Order of two Bloch levels at Γ in a tetragonal lattice with space group P4bm

A particle in the infinite continuum has H = −∇² + V, with

V = −0.8 C₁ − 0.5 C₂ + C₃ + 0.3 C₄
C₁ = cos z
C₂ = sin z
C₃ = cos x cos y sin z
C₄ = sin 2x sin y − sin x sin 2y

The coordinates are the phases bᵢ·r of the cell's reciprocal basis, so ∇² = ∂x² + ∂y² + 1.5∂z², with energies in units of ħ²b₁²/2m. Reciprocal vectors G = (h, j, l) have integer entries, and |G|² = h² + j² + 1.5l².

At Bloch vector k = (0, 0, 0), sector A is even under (x, y, z) → (−y + π, −x + π, z), and odd under (−x + π, y + π, z). Sector B is odd under (−x + π, y + π, z) and (−y + π, −x + π, z). Bound their lowest levels, E_A and E_B, and Δ = E_B − E_A.

Bounds are rounded outwards (lower ones down, upper ones up). Percentages, and bounds on Δ for this V, come from the printed numbers.

Term by term V ≥ −(0.8×1 + 0.5×1 + 1×1 + 0.3×2) = −2.9, and subdividing the cell proves V ≥ v = −1.75.

Sector A has symmetrized waves of kinetic energy 1, 2, 2.5, …, of which 14 are needed.

function | kinetic energy t | mean square
f₁ = cos x − cos y | 1 | 1
f₂ = sin x sin y | 2 | 1/4
f₃ = cos x cos z − cos y cos z | 2.5 | 1/2
f₄ = cos x sin z − cos y sin z | 2.5 | 1/2
f₅ = sin x sin y sin z | 3.5 | 1/8
f₆ = cos 2x cos y − cos x cos 2y | 5 | 1/2
f₇ = cos 2x cos y sin z − cos x cos 2y sin z | 6.5 | 1/4
f₈ = cos x cos 2z − cos y cos 2z | 7 | 1/2
f₉ = cos x sin 2z − cos y sin 2z | 7 | 1/2
f₁₀ = sin 2x sin 2y | 8 | 1/4
f₁₁ = sin 2x sin 2y sin z | 9.5 | 1/8
f₁₂ = sin 3x sin y + sin x sin 3y | 10 | 1/2
f₁₃ = cos 2x cos y cos 2z − cos x cos 2y cos 2z | 11 | 1/4
f₁₄ = sin 3x sin y sin z + sin x sin 3y sin z | 11.5 | 1/4

C₁f₁ = f₃
C₂f₁ = f₄
C₃f₁ = −(1/2) f₄ + (1/2) f₇
C₄f₁ = f₂ − f₁₀ + (1/2) f₁₂
Vf₁ = 0.3 f₂ − 0.8 f₃ − f₄ + 0.5 f₇ − 0.3 f₁₀ + 0.15 f₁₂
C₁f₄ = (1/2) f₉
C₂f₄ = (1/2) f₁ − (1/2) f₈
C₃f₄ = −(1/4) f₁ + (1/4) f₆ + (1/4) f₈ − (1/4) f₁₃
C₄f₄ = f₅ − f₁₁ + (1/2) f₁₄
Vf₄ = −0.5 f₁ + 0.3 f₅ + 0.25 f₆ + 0.5 f₈ − 0.4 f₉ − 0.3 f₁₁ − 0.25 f₁₃ + 0.15 f₁₄

So f₁ has energy θ = 1, and squared couplings (after normalization) w₂ = 0.3²/4 = 0.0225, w₃ = 0.8²/2 = 0.32, w₄ = 1²/2 = 0.5, w₇ = 0.5²/4 = 0.0625, w₁₀ = 0.3²/4 = 0.0225 and w₁₂ = 0.15²/2 = 0.01125. Orthogonal to f₁ and f₄, H ≥ t + v ≥ 2 − 1.75 = 0.25. So E = 0.1 is a lower bound if the Schur complement of H − E on f₁ and f₄ is nonnegative. Each other function lowers that by at most the product of its couplings over t + v − E, which leaves [[a, b], [b, c]], with
a = 0.9 − 0.0225/0.15 − 0.32/0.65 − 0.0625/4.65 − 0.0225/6.15 − 0.01125/8.15 ≥ 0.239
c = 1.2 − 0.01125/1.65 − 0.03125/3.15 − 0.205/5.15 − 0.01125/7.65 − 0.015625/9.15 − 0.005625/9.65 ≥ 1.139
b = −0.5
As a > 0 and ac ≥ b², E_A ≥ 0.1. From above, f₁ + u f₄ has energy (1 − u + 1.25 u²)/(1 + 0.5 u²), and u = 0.56 gives E_A ≤ 0.72.

Sector B starts at t = 1, 2.5, 2.5, …, of which nine are needed.

function | t | mean square
g₁ = cos x + cos y | 1 | 1
g₂ = cos x cos z + cos y cos z | 2.5 | 1/2
g₃ = cos x sin z + cos y sin z | 2.5 | 1/2
g₄ = cos 2x cos y sin z + cos x cos 2y sin z | 6.5 | 1/4
g₅ = cos x cos 2z + cos y cos 2z | 7 | 1/2
g₆ = cos x sin 2z + cos y sin 2z | 7 | 1/2
g₇ = sin 3x sin y − sin x sin 3y | 10 | 1/2
g₈ = cos 2x cos y sin 2z + cos x cos 2y sin 2z | 11 | 1/4
g₉ = sin 3x sin y cos z − sin x sin 3y cos z | 11.5 | 1/4

C₁g₁ = g₂
C₂g₁ = g₃
C₃g₁ = (1/2) g₃ + (1/2) g₄
C₄g₁ = (1/2) g₇
Vg₁ = −0.8 g₂ + 0.5 g₄ + 0.15 g₇
C₁g₂ = (1/2) g₁ + (1/2) g₅
C₂g₂ = (1/2) g₆
C₃g₂ = (1/4) g₆ + (1/4) g₈
C₄g₂ = (1/2) g₉
Vg₂ = −0.4 g₁ − 0.4 g₅ + 0.25 g₈ + 0.15 g₉

Here θ = 1, and w₂ = 0.8²/2 = 0.32, w₄ = 0.5²/4 = 0.0625 and w₇ = 0.15²/2 = 0.01125. Keeping g₁ and g₂, with E = 0.749 below 2.5 − 1.75:
a = 0.251 − 0.0625/4.001 − 0.01125/7.501 ≥ 0.2338
c = 0.8755 − 0.08/4.501 − 0.015625/8.501 − 0.005625/9.001 ≥ 0.8552
b = −0.4
As a > 0 and ac ≥ b², E_B ≥ 0.749. From above, g₁ + u g₂ has energy (1 − 0.8 u + 1.25 u²)/(1 + 0.5 u²), and u = 0.47 gives E_B ≤ 0.811.

So far 0.029 ≤ Δ ≤ 0.711, which already puts A lower. Now let P project on a sector's n functions of least kinetic energy, listed above or not. Ritz's upper bound ignores the rest. Schur's lower bound keeps the couplings to them, but lowers V to −1.75 among them. Aronszajn's lowers W = V + 1.75 ≥ 0 to WP(PWP)⁻¹PW, and also bounds the second level, which Temple's inequality needs.

sector | n | Ritz (upper) | Schur | Aronszajn | Temple | (upper − best lower)/splitting | time
A | 1 | 1.00 | −0.08 | 0.15 | no bound | 316% | 5 ms
A | 4 | 0.562 | 0.509 | 0.516 | 0.329 | 17% | 5 ms
A | 9 | 0.546 | 0.522 | 0.524 | 0.444 | 8.2% | 6 ms
A | 20 | 0.5292 | 0.5275 | 0.5276 | 0.5174 | 0.60% | 7 ms
A | 45 | 0.5278267 | 0.5278201 | 0.5278202 | 0.5277263 | 0.0024% | 11 ms
A | 101 | 0.52782057 | 0.52782056 | 0.52782056 | 0.52782051 | 3.7×10⁻⁶% | 27 ms
B | 1 | 1.00 | 0.28 | 0.39 | no bound | 227% | 4 ms
B | 3 | 0.811 | 0.790 | 0.791 | 0.755 | 7.4% | 4 ms
B | 8 | 0.7984 | 0.7962 | 0.7962 | 0.7880 | 0.82% | 5 ms
B | 21 | 0.796587 | 0.796575 | 0.796575 | 0.796482 | 0.0045% | 6 ms
B | 48 | 0.79657650 | 0.79657640 | 0.79657640 | 0.79657509 | 3.7×10⁻⁵% | 13 ms

Hence 0.26875583 ≤ Δ ≤ 0.26875594, and A is lower. Among all the levels at this k (uncertified), E_A is band 2 and E_B is band 5.

First-order perturbation theory gives Δ = 0, missing the splitting. Second order gives 1 − 0.0225/1 − 0.82/1.5 − 0.0625/5.5 − 0.0225/7 − 0.01125/9 ≈ 0.415 for A, which is provably too low, by about 42% of |Δ|. For B it gives 1 − 0.32/1.5 − 0.0625/5.5 − 0.01125/9 ≈ 0.774, which is provably too low, by about 8.4% of |Δ|.

By Hellmann–Feynman, ⟨C⟩ is a level's slope in that term's amplitude. Every term has mean 0 in f₁ and g₁. The means in the converged states are uncertified, and the last column is proved.

term | mean in state A | in state B | Δ without the term
C₁ | 0.36 | 0.43 | [0.309, 0.310]
C₂ | 0.45 | 0.0008 | [0.0231, 0.0232]
C₃ | −0.24 | −0.02 | [0.0252, 0.0253]
C₄ | −0.15 | −0.01 | [0.247, 0.248]